Temple and Schur bounds for Ni₄ as a butterfly

All 4 sites are Ni²⁺ (s = 1). H = Σ J Sᵢ·Sⱼ over 5 bonds (model values, cm⁻¹):
J = 24 on 1–4
J = 22 on 1–3
J = 20 on 2–3
J = 18 on 2–4
J = −4 on 1–2
Bound E(S), the lowest energy of total spin S, and find the ground state's spin.

Bounds are rounded outwards (lower ones down, upper ones up), and the squared elements w and the terms of Schur's sum are rounded up. Errors and differences come from the printed numbers.

With S(…) summing spins, H is H₀ = −4 S₁·S₂ + 20 S(1,2)·S(3,4) plus V = 2 S₁·S₃ + 4 S₁·S₄ − 2 S₂·S₄. If S(1,2) and S(3,4) have spins a and b, H₀ has Kambe's levels ε = −12 a(a+1) − 10 b(b+1) + 10 S(S+1) + 8. Piece by piece,
  2 S₁·S(3,4) ≥ −2×1×(2 + 1) = −6
  2 S₁·S₄ ≥ −2×1×(1 + 1) = −4
  −2 S₂·S₄ ≥ −2×1×1 = −2
Pairs in several pieces get their full J: 2×2 = 4 on 1–4. So V ≥ −6 − 4 − 2 = −12.

By Weyl, a sector's nth level is at least its nth ε − 12; ρ is this bound for n = 2. Its first Kambe state has ⟨H⟩ = η ≥ E, where each bond of V adds J × projection factors × the dot product of the groups it joins. V's squared elements w to other states follow from 6j symbols, and only nonzero ones are listed. Temple gives E ≥ η − Σw/(ρ − η) if η < ρ. The Schur complement gives E ≥ L if L < ρ and Σ w/(ε − 12 − L) ≤ η − L.

S = 0, 3 multiplets: (a, b) = (2, 2) at ε = −124, (1, 1) at −36, (0, 0) at 8.
  η = −124 + 2×(1/2)×(1/2)×(−6) + 4×(1/2)×(1/2)×(−6) − 2×(1/2)×(1/2)×(−6) = −130, and ρ = −48.
  To (1, 1) at −36: w = (2 − 4 − 2)²×5/12 < 6.667
  Temple: E ≥ −130 − 6.667/82 ≥ −130.0814.
  Schur: L = −130.0813 works, as 6.667/82.0813 ≤ 0.08123 ≤ 0.0813.

S = 1, 6 multiplets: (a, b) = (2, 2) at ε = −104, (2, 1) at −64, (1, 2) at −56, (1, 1) at −16, …
  η = −104 + 2×(1/2)×(1/2)×(−5) + 4×(1/2)×(1/2)×(−5) − 2×(1/2)×(1/2)×(−5) = −109, and ρ = −76.
  To (1, 2) at −56: w = (2 + 4 + 2)²×3/16 = 12
  To (1, 1) at −16: w = (2 − 4 − 2)²×5/16 = 5
  Temple: E ≥ −109 − 17/33 ≥ −109.5152.
  Schur: L = −109.3517 works, as 12/41.3517 + 5/81.3517 ≤ 0.2902 + 0.06147 = 0.35167 ≤ 0.3517.

Diagonalization certifies −130.072529 ≤ E(0) ≤ −130.072528. Errors from that upper end, relative to η − E ≈ −130 + 130.072528 = 0.072528, with Schur and Ritz keeping the lowest Kambe states exactly:
  Weyl: ≥ −136 (8173%)
  Temple: ≥ −130.0814 (12%)
  1 state: ≥ −130.0813 (12%), ≤ −130 (100%)
  2 states: ≥ −130.072540 (0.017%), ≤ −130.07240 (0.18%)

For other spins Weyl gives E(2) ≥ −76 from (2, 2), E(3) ≥ −16 from (2, 2), E(4) ≥ 64 from (2, 2). So S = 0 is lowest, by between −109.3517 + 130.072528 = 20.720828 and −109 + 130.072529 = 21.072529 cm⁻¹.